A four-state model of the dipole moment μ_z of quartet LiC, bounded by hand

LiC has a bond of 1.88 Å, with z pointing from Li to C. Take the Coulomb Hamiltonian Ĥ of 5 electrons (4 more are frozen) in 8 orbitals: 3σ² 4σ¹ 1π² of Hartree–Fock (ROHF) in cc-pVTZ, and the 4 virtual combinations closest to the ANO-RCC-MB space. A is the dipole moment μ_z, Σqz over all charges q, about the centre of nuclear charge (in D).

Keep only the ROHF determinant Φ and the normalized parts 3σ 1π → 2π 6σ of ĤΦ, 1π → 2π of AΦ and 3σ 1π → 4σ 2π of ĤΦ. In that order, rounding defines a finite model. With rows separated by semicolons, the energy above Φ's, in 0.01 Eh, is
H = [0, 6, 0, 2; 6, 97, 8, 2; 0, 8, 24, 3; 2, 2, 3, 56],
and A = −6.47 + 0.1B, with
B = [0, 0, 25, 0; 0, 109, 5, 12; 25, 5, 83, 25; 0, 12, 25, 67].
Enclose ⟨B⟩ in the lowest eigenvector ψ of H, whose eigenvalue is E₀. Bounds are rounded outwards.

The bounds on s² and 2sΔ, and the second proof's energy U, are rounded up before they are used. Widths and the percentage come from the printed numbers.

Without its first row and column, H has Gershgorin discs that start at 97 − 8 − 2 = 87, 24 − 8 − 3 = 13 and 56 − 2 − 3 = 51. By interlacing, its second eigenvalue is at least β = 13. The discs of B give −25 ≤ B ≤ 138. A trial vector with mean energy U and variance σ² is within an angle of ψ whose sine s obeys s² ≤ σ²/(σ² + (β − U)²). If B has mean b and variance Δ² in it, splitting ψ along and across it gives b − 2sΔ − s²(b + 25) ≤ ⟨B⟩ ≤ b + 2sΔ + s²(138 − b).

Φ itself has U = b = 0, σ² = 6² + 2² = 40 and Δ² = 25² = 625. So s² ≤ 40/(40 + 13²) ≈ 0.192, 2sΔ ≤ 22.0, and ⟨B⟩ lies in [−27, 49].

First-order perturbation theory gives (1, −6/97, 0/24, −2/56), and 20 times that rounds to v = (20, −1, 0, −1). Then v·v = 402, Hv = (−8, 21, −11, −18) and Bv = (0, −121, 470, −79), so U = −163/402 ≈ −0.40547, σ² = 950/402 − U² ≈ 2.1988, b = 200/402 ≈ 0.498 and Δ² = 241782/402 − b² ≈ 601.2. So s² ≤ 2.1988/(2.1988 + 13.405²) ≈ 0.0121, 2sΔ ≤ 5.40, and ⟨B⟩ lies in [−6, 8].

Correcting each entry but the first by its residual over H_ii − U gives (20, −1 − 20.6/97.4, 11/24.4, −1 + 18.4/56.4), and 5 times that rounds to v = (100, −6, 2, −3). Then v·v = 10049, Hv = (−42, 28, −9, 26) and Bv = (50, −680, 2561, −223), so U = −4464/10049 ≈ −0.444223, σ² = 3305/10049 − U² ≈ 0.13155, b = 14871/10049 ≈ 1.480 and Δ² = 7073350/10049 − b² ≈ 701.7. So s² ≤ 0.13155/(0.13155 + 13.444²) ≈ 0.000728, 2sΔ ≤ 1.43, and ⟨B⟩ lies in [0.0, 3.1].

A second proof needs no gap. If H + λB − L is positive, its mean in ψ gives λ⟨B⟩ ≥ L − E₀ ≥ L − U, with U = −0.4442 from the last v. Each L is just under the lowest eigenvalue of H + λB, found numerically, at the best of 12 round λ of each sign. For λ = 0.01 and L = −0.4316 that matrix is [0.4316, 6, 0.25, 2; 6, 98.5216, 8.05, 2.12; 0.25, 8.05, 25.2616, 3.25; 2, 2.12, 3.25, 57.1016]. Eliminating from the last row up, exactly but shown rounded, leaves [0.36155, 5.92575, 0.13617; 5.92575, 98.44289, 7.92934; 0.13617, 7.92934, 25.07662], then [0.36081, 5.88269; 5.88269, 95.9356], and finally 0.36081 − 5.88269²/95.9356 ≈ 9×10⁻⁵. All pivots are positive, so ⟨B⟩ ≥ (−0.4316 + 0.4442)/0.01 = 1.26.

For λ = −0.01 and L = −0.4675 that matrix is [0.4675, 6, −0.25, 2; 6, 96.3775, 7.95, 1.88; −0.25, 7.95, 23.6375, 2.75; 2, 1.88, 2.75, 55.7975]. Eliminating from the last row up, exactly but shown rounded, leaves [0.39581, 5.93261, −0.34857; 5.93261, 96.31416, 7.85734; −0.34857, 7.85734, 23.50197], then [0.39064, 6.04915; 6.04915, 93.68723], and finally 0.39064 − 6.04915²/93.68723 ≈ 6×10⁻⁵. All pivots are positive, so ⟨B⟩ ≤ (−0.4675 + 0.4442)/(−0.01) = 2.33.

The second proof's interval is 2.9 times narrower than the first proof's best. Together they put ⟨B⟩ in [1.26, 2.33], and this model's ⟨A⟩ in [−6.344, −6.237] D. Diagonalization (uncertified) gives E₀ = −0.4465, a second eigenvalue of 22.9 against β = 13, and ⟨B⟩ = 1.787, of whose size the width is 60%. With all ⁴A₂ states of these orbitals, ⟨A⟩ would be −5.99; the bounds cover neither the truncation nor the rounding.